Stark shift of nitryl fluoride at 50 kV/cm

Treat nitryl fluoride (SMILES O=[N+]([O-])F) as a rigid rotor with principal axes a, b and c, ignoring nuclear spin. Its calculated dipole (B3LYP/def2-TZVPPD) is 0.57 D along the a axis. With no angular momentum about the field, a state is a function of the field's direction n = (x, y, z) in the frame (a, b, c). In GHz, with its rounded rotational constants, a coupling of 0.5034 per D·kV/cm and L = −i n×∇ on the unit sphere,

H = 13.3 L_x² + 11.3 L_y² + 6.11 L_z² − 14.3x.

Bound its lowest eigenvalue E, and how well 50 kV/cm orients the dipole. All claims are about this model, not about experiment.

Bounds, including derived ones and any figure marked "at least", are rounded outwards (lower ones down, upper ones up). Gaps and percentages come from the printed bounds.

The field term alone gives E ≥ −14.3. To use the kinetic energy, take Barta's bound E ≥ min Hψ/ψ with ψ = exp(k·n). The linear part of this local energy is (17.41k_x − 14.3)x, when k_y = k_z = 0, and the rest is −13.3(n×k)_x² − 11.3(n×k)_y² − 6.11(n×k)_z². Cancelling the linear part, with k ≈ (0.821, 0, 0), proves E ≥ −7.63. The better choice k = (0.6, 0, 0) has

Hψ/ψ ≈ −3.854x − 2.2y² − 4.068z².

Add 4.07(x² + y² + z² − 1), which is zero, and complete the squares:

4.07(x − 0.4735)² + 1.87y² + 0.002z² − 4.982.

Done in exact fractions, this gives E ≥ −4.99.

From above, k = (0.72, 0, 0) has |⟨n⟩| = coth 2|k| − 1/(2|k|) = 0.424502, with |k| = 0.720000, and energy (0.424502/0.720000)(8.705·0.72² − 14.3·0.72). Hence E ≤ −3.409.

For a convergent ladder, keep the spherical harmonics up to J, and within the rest replace the field term by its minimum, −14.3. That lowers H and leaves only shell J + 1 coupled; higher shells lie above 6.11(J + 2)(J + 3) − 14.3. At J = 0 the coupled levels solve E = −14.3²/[3(3.11 − E)], the rest of shell 1 lies at 5.11 and 10.30, and the bound is the least of all these.

J | lower | Ritz (upper) | gap/|E| | time
0 | −6.9 | 0 | 201% | 4 ms
1 | −3.49 | −3.29 | 5.8% | 5 ms
2 | −3.4364 | −3.4347 | 0.049% | 7 ms
3 | −3.4361231 | −3.4361180 | 0.00015% | 6 ms
4 | −3.4361227 | −3.4361226 | 2.9×10⁻⁶% | 6 ms

So the exponentials miss E by 45% from below and 0.79% from above, and the ladder passes them at J = 1 and J = 2. Second-order perturbation theory, −(14.3²/17.41)/3 = −3.915, is too low by at least 0.47. Harmonic libration about the field, with quanta 13.22 and 17.98, gives half their sum less 14.3, or 1.3, too high by at least 4.7.

E is concave in the field, and its slope against the relative field is −14.3⟨cos⟩, for the angle between dipole and field. At 49.5 and 50.5 kV/cm it is at least −3.37491 and −3.49773, against at most −3.43612 midway. So (−3.37491 + 3.43612)/0.01 ≤ 14.3⟨cos⟩ ≤ (−3.43612 + 3.49773)/0.01, and for nitryl fluoride ⟨cos⟩ lies in [0.4280, 0.4309]. The next eigenvalue of this H, 17.41 above E without a field, lies in [18.06237, 18.06238] by the last row's matrices, which is 21.4984 to 21.4986 above it.

Gaps and ratios use the printed bounds unless stated. Intermediate decimals and uncertified values are each rounded from full precision. The comparisons with E use the table's best bounds, which are tighter than the worked exponentials'.